Lower bounds from spin-reflection positivity for a C₁₂H₁₂ hydrocarbon with one square in the Hubbard model

The molecule is C₁₂H₁₂, with the SMILES C=CC=C(C=C)C=C1C=CC1=C. Its 12 carbons, numbered in that order, have one π orbital each, and the 12 bonds are 1–2–3–4–5–6, 7–8–9–10–11–12, 4–7 and 8–11. The Hamiltonian is H = −t Σ hᵢⱼ + U Σ nᵢ↑nᵢ↓, where hᵢⱼ = Σσ (c†ᵢσ cⱼσ + h.c.) hops along a bond. Here t = 1 and U = 6, so energies are in units of t.

E(M) is the lowest energy of this finite lattice model with 12 π electrons and Sᶻ = M, that is, with total spin at least M. We certify these energies and the spin gap.

Bounds are rounded outwards (lower ones down, upper ones up), unless marked ≈. Differences and percentages come from the printed numbers, and errors marked < are rounded up.

Atoms 1, 3, 5, 7, 9 and 11 form one sublattice, against six in the other, and we start from half the difference, M = 0. Exchange particles and holes for the down spins, with a sign on one sublattice. A state becomes a 924×924 matrix W, indexed by the occupations a of six up electrons and b of six down holes. H acts as L(W) = TW + WT + D∘W, where T is the spinless hopping, ∘ multiplies entries, and D(a, b) = 36 − 6a·b. The cross term is minus a Gram matrix.

Replacing a Hermitian W by |W| can't raise that term and changes no other, so some lowest state has W₀ ⪰ 0 (Lieb). If W ≻ 0 and L(W) ⪰ eW, then E(0) tr(W₀W) = tr(W₀L(W)) ≥ e tr(W₀W). This matrix form of Barta's bound needs only 924×924 factorizations for 853,776 amplitudes. The Hückel levels are ±2.315, ±1.924, ±1.294, ±0.877, ±0.630 and ±0.314. W = 1 has L(W) = 2T, so the lowest six give e ≈ 2×(−7.354) = −14.708. The best determinant found gives −3.82993 and a converged Lanczos vector −4.96191. Errors below are measured from the latter, as shares of the correlation energy between the two, 1.13198.

The matrix exp(−βT) is a projected spin-density-wave state, and multiplying its entries by exp(−gD), a Gutzwiller factor, keeps it positive. With tr W² = 1 and δ = 10⁻⁷ added to the diagonal, the largest e and the Rayleigh quotient bracket E(0) (a dash is below −100):

β | g = 0 | g = 0.05 | g = 0.1 | g = 0.2 | g = 0.3
0.15 | [−9.4, −2.9] | [−10.5, −2.3] | [−11.5, −1.8] | [−12.9, −1.0] | [−13.7, −0.6]
0.3 | [−7.2, −4.05] | [−7.5, −3.7] | [−9.0, −3.1] | [−11.2, −2.0] | [−12.7, −1.1]
0.4 | [−20, −4.03] | [−6.2, −4.15] | [−7.6, −3.7] | [−10.3, −2.5] | [−12.1, −1.5]
0.7 | [−100, −2.5] | [−23, −4.03] | [−6.6, −4.47] | [−8.2, −3.6] | [−10.6, −2.3]
1.5 | [–, 1.1] | [−56, −2.0] | [−20, −3.8] | [−8.3, −4.49] | [−9.2, −3.2]
3 | [–, 2.9] | [−78, −0.6] | [−33, −2.9] | [−14.4, −4.35] | [−11.9, −3.4]

The best lower bound here, at β = 0.4 and g = 0.05, errs by 109%, and the best upper bound, at β = 1.5 and g = 0.2, by 42%. Lanczos vectors grown from W = 1 needn't be positive, so δ is tuned for their lower bounds.

steps | least eigenvalue of W | δ | E(0) ≥ | error | E(0) ≤ | error
4 | −0.01 | 0.03 | −7.27 | 204% | −4.139 | 73%
8 | −0.01 | 0.03 | −7.79 | 250% | −4.705 | 23%
12 | −0.01 | 0.1 | −10.23 | 465% | −4.889 | 6.4%
16 | −0.007 | 0.1 | −10.69 | 506% | −4.947 | 1.3%
24 | −3×10⁻⁴ | 0.003 | −8.19 | 285% | −4.96146 | 0.040%
32 | −10⁻⁴ | 0.001 | −7.99 | 268% | −4.96189 | 0.0018%
48 | −2×10⁻⁶ | 10⁻⁵ | −5.55 | 52% | −4.96191 | <0.0009%

After 124 Lanczos steps, W's eigenvalues begin 0.452, 0.356, 0.258, 0.216 and 0.208, and two of the 924 are below 10⁻⁷. With δ = 10⁻¹⁰ it proves −4.96192 ≤ E(0) ≤ −4.96191, in 14 s. Other sectors go the same way.

M | size of W | free electrons | E(M) ≥ | E(M) ≤ | E(M) − E(M − 1)
0 | 924 | −14.708 | −4.9620 | −4.9619 | –
1 | 792 | −14.080 | −4.7727 | −4.7725 | [0.1892, 0.1895]
2 | 495 | −12.820 | −4.3340 | −4.3339 | [0.4385, 0.4388]
3 | 220 | −11.066 | −3.7076 | −3.7075 | [0.6263, 0.6265]
4 | 66 | −8.478 | −2.8577 | −2.8576 | [0.8498, 0.8500]
5 | 12 | −4.630 | −1.5499 | −1.5498 | [1.3077, 1.3079]
6 | 1 | 0.000 | 0.0000 | 0.0000 | [1.5498, 1.5499]

So the ground state is a singlet, and the lowest state of higher spin is 0.1892 to 0.1895 above it, against 0.628 for free electrons.